Contact forces on a line: energy bounds for ABC with masses 1 : 6 : 1

Particles on a continuous line, at zero total momentum, have H = Σpᵢ²/2mᵢ − Σgᵢⱼ δ(xᵢ − xⱼ), with ħ = 1, masses m_A = 1, m_B = 6 and m_C = 1, and couplings g_AC = 2, g_BC = 3 and g_AB = 1, 2 or 5. Bound the bottom E of the spectrum of ABC, and test its stability.

Bounds given as decimals are rounded outwards (lower ones down, upper ones up), and decimal values of ε down. Percentages come from the printed numbers.

Pairs. If the kinetic energy is shared out as Σaᵢⱼpᵢⱼ², with pᵢⱼ conjugate to xᵢ − xⱼ, each attractive pair contributes at least −g²/4a. With μ the reduced mass, the naive a = 1/(4μ) drops the pairs' overall motion, and Hall and Post's a = (mᵢ + mⱼ)/(2μΣm) does not. Their optimized version also mixes spectators' momenta into each pᵢⱼ (particles are numbered alphabetically). Percentages are gaps to the best upper bound, relative to its size.
For g_AB = 1, the attractive pairs AB, AC and BC get a = (7/24, 1/2, 7/24) and E ≥ −6/7 − 2 − 54/7 = −74/7 (63%), or a = (49/96, 1/4, 49/96) and E ≥ −24/49 − 4 − 216/49 = −436/49 (37%). With p₁₂ = (p₁ − p₂)/2 − (7/20)p₃, p₁₃ = (p₁ − p₃)/2 − (5/24)p₂ and p₂₃ = (p₂ − p₃)/2 + (1/5)p₁, the shares can be a = (0.2576, 0.5539, 0.5304), rounded down, and E ≥ −7.018 (8.3%).
For g_AB = 2, the attractive pairs AB, AC and BC get a = (7/24, 1/2, 7/24) and E ≥ −24/7 − 2 − 54/7 = −92/7 (56%), or a = (49/96, 1/4, 49/96) and E ≥ −96/49 − 4 − 216/49 = −508/49 (23%). With p₁₂ = (p₁ − p₂)/2 − (7/22)p₃, p₁₃ = (p₁ − p₃)/2 − (1/10)p₂ and p₂₃ = (p₂ − p₃)/2 + (1/4)p₁, the shares can be a = (0.38584, 0.46237, 0.49659), rounded down, and E ≥ −9.286 (10%).
For g_AB = 5, the attractive pairs AB, AC and BC get a = (7/24, 1/2, 7/24) and E ≥ −150/7 − 2 − 54/7 = −218/7 (67%), or a = (49/96, 1/4, 49/96) and E ≥ −600/49 − 4 − 216/49 = −1012/49 (11%). With p₁₂ = (p₁ − p₂)/2 − (3/10)p₃, p₁₃ = (p₁ − p₃)/2 + (1/6)p₂ and p₂₃ = (p₂ − p₃)/2 + (7/18)p₁, the shares can be a = (0.5423, 0.3223, 0.4183), rounded down, and E ≥ −20.01 (7.3%).

Orderings. Cut space into the orderings of the particles, and split each contact's g into shares y and y′ for the two orderings that meet there. In one ordering, give the particles numbers u that step up by y from left to right. Completing the squares |∂ᵢΨ + 2mᵢuᵢΨ|², with Σmu shifted to 0, absorbs those shares and leaves the energy ε = −2[Σmu² − (Σmu)²/Σm], so E ≥ min ε. One choice is y = g/2. Another is Barta's, 2mᵢuᵢ = −∂ᵢ ln ψ for ψ = exp(−Σκᵢⱼ|xᵢ − xⱼ|) with κ = μg, and then ε is ψ's local energy. Mirror images are counted together.
For g_AB = 1, κ = 6/7 (AB), 1 (AC) and 18/7 (BC).
ordering | ε for y = g/2 | 2mu from ψ | its ε
ABC | −19/4 | −13/7, −12/7, 25/7 | −409/49
ACB | −13 | −13/7, −11/7, 24/7 | −193/49
BAC | −4 | −24/7, −1/7, 25/7 | −361/49
Halving is limited by ACB, where u = (0, 1, 5/2) and E ≥ −2[77/2 − 16²/8] = −13 (101%). Barta's choice is limited by ABC, and gives E ≥ −409/49 (29%).
For g_AB = 2, κ = 12/7 (AB), 1 (AC) and 18/7 (BC).
ordering | ε for y = g/2 | 2mu from ψ | its ε
ABC | −103/16 | −19/7, −6/7, 25/7 | −496/49
ACB | −13 | −19/7, −11/7, 30/7 | −316/49
BAC | −31/4 | −30/7, 5/7, 25/7 | −400/49
Halving is limited by ACB, where u = (0, 1, 5/2) and E ≥ −2[77/2 − 16²/8] = −13 (54%). Barta's choice is limited by ABC, and gives E ≥ −496/49 (20%).
For g_AB = 5, κ = 30/7 (AB), 1 (AC) and 18/7 (BC).
ordering | ε for y = g/2 | 2mu from ψ | its ε
ABC | −67/4 | −37/7, 12/7, 25/7 | −1009/49
ACB | −13 | −37/7, −11/7, 48/7 | −937/49
BAC | −28 | −48/7, 23/7, 25/7 | −769/49
Halving is limited by BAC, where u = (0, 5/2, 7/2) and E ≥ −2[37/2 − 6²/8] = −28 (50%). Barta's choice is limited by ABC, and gives E ≥ −1009/49 (10%).

Best shares. Maximizing min ε, with y + y′ ≥ g at each contact, is a convex problem, whose solution is rounded here. The last column compares its multipliers with the orderings' probabilities in the best one-term trial state, each rounded so that they add up to 1. For g_AB = 1:
ordering | y | ε | probability
ABC | 0.75, 1.68 | −6.554 | 0.447 / 0.406
ACB | 0.29, 1.32 | −6.523 | 0.317 / 0.374
BAC | 0.25, 1.71 | −6.588 | 0.236 / 0.220
So E ≥ −6.588, and with six decimals in y, E ≥ −6.552 (1.1%, 0.06 s).
For g_AB = 2:
ordering | y | ε | probability
ABC | 1.201, 1.678 | −8.460 | 0.449 / 0.424
ACB | 0.634, 1.322 | −8.461 | 0.296 / 0.321
BAC | 0.799, 1.366 | −8.455 | 0.255 / 0.255
So E ≥ −8.461, and with six decimals in y, E ≥ −8.459 (0.38%, 0.01 s).
For g_AB = 5:
ordering | y | ε | probability
ABC | 2.62, 1.613 | −18.68 | 0.459 / 0.446
ACB | 1.776, 1.387 | −18.69 | 0.234 / 0.229
BAC | 2.38, 0.224 | −18.69 | 0.307 / 0.325
So E ≥ −18.69, and with six decimals in y, E ≥ −18.680 (0.15%, 0.02 s).

Upper bounds. The state exp(−Σ c × gap between neighbours) is continuous if each rate c depends only on the two groups that the gap separates, and an ordering then has weight Π1/c, as does its mirror image.
For g_AB = 1, ψ has c = 13/7 (A|BC), 24/7 (B|AC) and 25/7 (C|AB), and the weighted mean of its ε gives E ≤ −6.364. Rates (2, 3.7, 3.4) give −6.435, and a sum of six such terms gives −6.478 (0.4 s).
For g_AB = 2, ψ has c = 19/7 (A|BC), 30/7 (B|AC) and 25/7 (C|AB), and the weighted mean of its ε gives E ≤ −310/37. Rates (2.7, 4.5, 3.4) give −8.404, and a sum of six such terms gives −8.427 (0.8 s).
For g_AB = 5, ψ has c = 37/7 (A|BC), 48/7 (B|AC) and 25/7 (C|AB), and the weighted mean of its ε gives E ≤ −1433/77. Rates (5.1, 7, 3.6) give −18.634, and a sum of six such terms gives −18.652 (0.6 s).

Result. The same method bounds the fragments, whose energies are the break-up thresholds. For g_AB = 1, −6.552 ≤ E ≤ −6.478. The thresholds obey E(BC) ≥ −27/7, E(AC) ≥ −1 and E(AB) ≥ −3/7, so ABC is stable by at least 2.6. For g_AB = 2, −8.459 ≤ E ≤ −8.427. The thresholds obey E(BC) ≥ −27/7, E(AB) ≥ −12/7 and E(AC) ≥ −1, so ABC is stable by at least 4.5. For g_AB = 5, −18.680 ≤ E ≤ −18.652. The thresholds obey E(AB) ≥ −75/7, E(BC) ≥ −27/7 and E(AC) ≥ −1, so ABC is stable by at least 7.9.